Counting the levels of FHe¹⁰⁺ under −3.125 at R = 0.8

An electron in ℝ³ has H = −½Δ − 9/r_A − 2/r_B in atomic units, with A and B fixed 0.8 apart. How many states, not counting spin, lie below E = −3.125?

Intervals for energies are rounded outwards (lower ends down, upper ends up). The percentage comes from the printed numbers.

The united atom, of charge 11, has n < 22/5 there, or 1 + 4 + 9 + 16 = 30 states. The classical phase space holds 27.5. None of this is a proof.

With ξ = (r_A+r_B)/0.8, η = (r_B−r_A)/0.8 and axial angular momentum ±m, 2r_Ar_B(H + 3.125) splits into
X = −∂(ξ²−1)∂ + m²/(ξ²−1) + (ξ²−1) − 8.8ξ and Y = −∂(1−η²)∂ + m²/(1−η²) + (1−η²) − 5.6η.
Its positive prefactor keeps the number of negative directions, so each pair of eigenvalues with αᵢ + βⱼ < 0 is one level under −3.125, whose united-atom name has l = j+m and n = i+l+1. On Laguerre and Legendre series X and Y are diagonal plus squares. Dropping all squares gives αᵢ ≥ 2(2i+m+1) − m²/4 − 23.76 and βⱼ ≥ l(l+1) − 5.6. Keeping the squares among the first N and L coefficients raises these floors, and setting the other coefficients to zero gives ceilings. That brackets the number of levels at each m:
N | L | m=0 | m=1 | m=2 | m=3 | m≥4 | states | time
0 | 0 | 0–26 | 0–17 | 0–11 | 0–4 | 0–1 | 0–92 | 1 ms
2 | 3 | 5–21 | 4–12 | 3–5 | 1 | 0 | 21–57 | 10 ms
3 | 5 | 9–16 | 6–9 | 3–4 | 1 | 0 | 29–44 | 10 ms
4 | 7 | 10–14 | 6–7 | 3 | 1 | 0 | 30–36 | 20 ms
5 | 9 | 10–12 | 6 | 3 | 1 | 0 | 30–32 | 20 ms
6 | 12 | 10–11 | 6 | 3 | 1 | 0 | 30–31 | 20 ms
8 | 16 | 10 | 6 | 3 | 1 | 0 | 30 | 30 ms

Here are the eigenvalues, each certified to a unit in its last place, and the last β with which each α has a negative sum. All of them grow with m, so the first empty m ends the list.
m = 0: α = −16.1, −10.0, −5.2, 1.5, 10.1, …; β = −2.4, 3.3, 7.2, 12.8, 20.7, …. −16.1 pairs up to 12.8 (1sσ to 4fσ); −10.0 pairs up to 7.2 (2sσ to 4dσ); −5.2 pairs up to 3.3 (3sσ, 4pσ); 1.5 pairs up to −2.4 (4sσ).
m = 1: α = −16.0, −9.2, −2.7, 5.2, …; β = 1.4, 6.8, 12.8, 20.7, …. −16.0 pairs up to 12.8 (2pπ to 4fπ); −9.2 pairs up to 6.8 (3pπ, 4dπ); −2.7 pairs up to 1.4 (4pπ).
m = 2: α = −15.7, −8.1, −0.4, …; β = 6.1, 12.7, 20.7, …. −15.7 pairs up to 12.7 (3dδ, 4fδ); −8.1 pairs up to 6.1 (4dδ).
m = 3: α = −15.2, −6.8, …; β = 12.4, 20.7, …. −15.2 pairs up to 12.4 (4fφ).
m = 4: α = −14.6, …; β = 20.6, …. No sum is negative.
That makes exactly 10 + 2×(6 + 3 + 1) = 30 states.

The last level in is 4sσ, in [−3.29, −3.28], and the first out is 5dσ, in [−2.62, −2.61]. Phase space was 8.3% too low.

At R = 1.6, X's last terms become 4(ξ²−1) − 17.6ξ, and Y's 4(1−η²) − 11.2η.
m = 0: α = −19.8, −13.8, −5.3, 6.0, …; β = −5.7, 4.1, 10.4, 15.3, 22.8, …. −19.8 pairs up to 15.3 (1sσ to 4fσ); −13.8 pairs up to 10.4 (2sσ to 4dσ); −5.3 pairs up to 4.1 (3sσ, 4pσ).
m = 1: α = −18.91, −10.72, −0.49, 12.02, …; β = 0.04, 8.62, 15.17, 22.77, …. −18.91 pairs up to 15.17 (2pπ to 4fπ); −10.72 pairs up to 8.62 (3pπ, 4dπ); −0.49 pairs up to 0.04 (4pπ).
m = 2: α = −17.5, −7.6, 4.1, …; β = 6.4, 14.6, 22.8, …. −17.5 pairs up to 14.6 (3dδ, 4fδ); −7.6 pairs up to 6.4 (4dδ).
m = 3: α = −15.7, −4.4, …; β = 13.7, 22.7, …. −15.7 pairs up to 13.7 (4fφ).
m = 4: α = −13.8, …; β = 22.4, …. No sum is negative.
That makes exactly 9 + 2×(6 + 3 + 1) = 29 states. From R = 0.8, the list loses 4sσ.

At R = 3.2, X's last terms become 16(ξ²−1) − 35.2ξ, and Y's 16(1−η²) − 22.4η.
m = 0: α = −31.6, −19.8, −3.6, 15.8, …; β = −12.8, 5.0, 18.7, 25.1, 30.9, 40.0, …. −31.6 pairs up to 30.9 (1sσ to 5gσ); −19.8 pairs up to 18.7 (2sσ to 4dσ); −3.6 pairs up to −12.8 (3sσ).
m = 1: α = −27.2, −12.8, 5.2, …; β = −3.0, 13.1, 24.4, 31.2, …. −27.2 pairs up to 24.4 (2pπ to 4fπ); −12.8 pairs up to −3.0 (3pπ).
m = 2: α = −22.3, −5.7, …; β = 7.1, 21.4, 31.5, …. −22.3 pairs up to 21.4 (3dδ, 4fδ).
m = 3: α = −17.1, …; β = 17.5, …. No sum is negative.
That makes exactly 9 + 2×(4 + 2) = 21 states. From R = 0.8, the list gains 5gσ but loses 4fφ, 4dδ, 4dπ, 4pπ, 4pσ and 4sσ.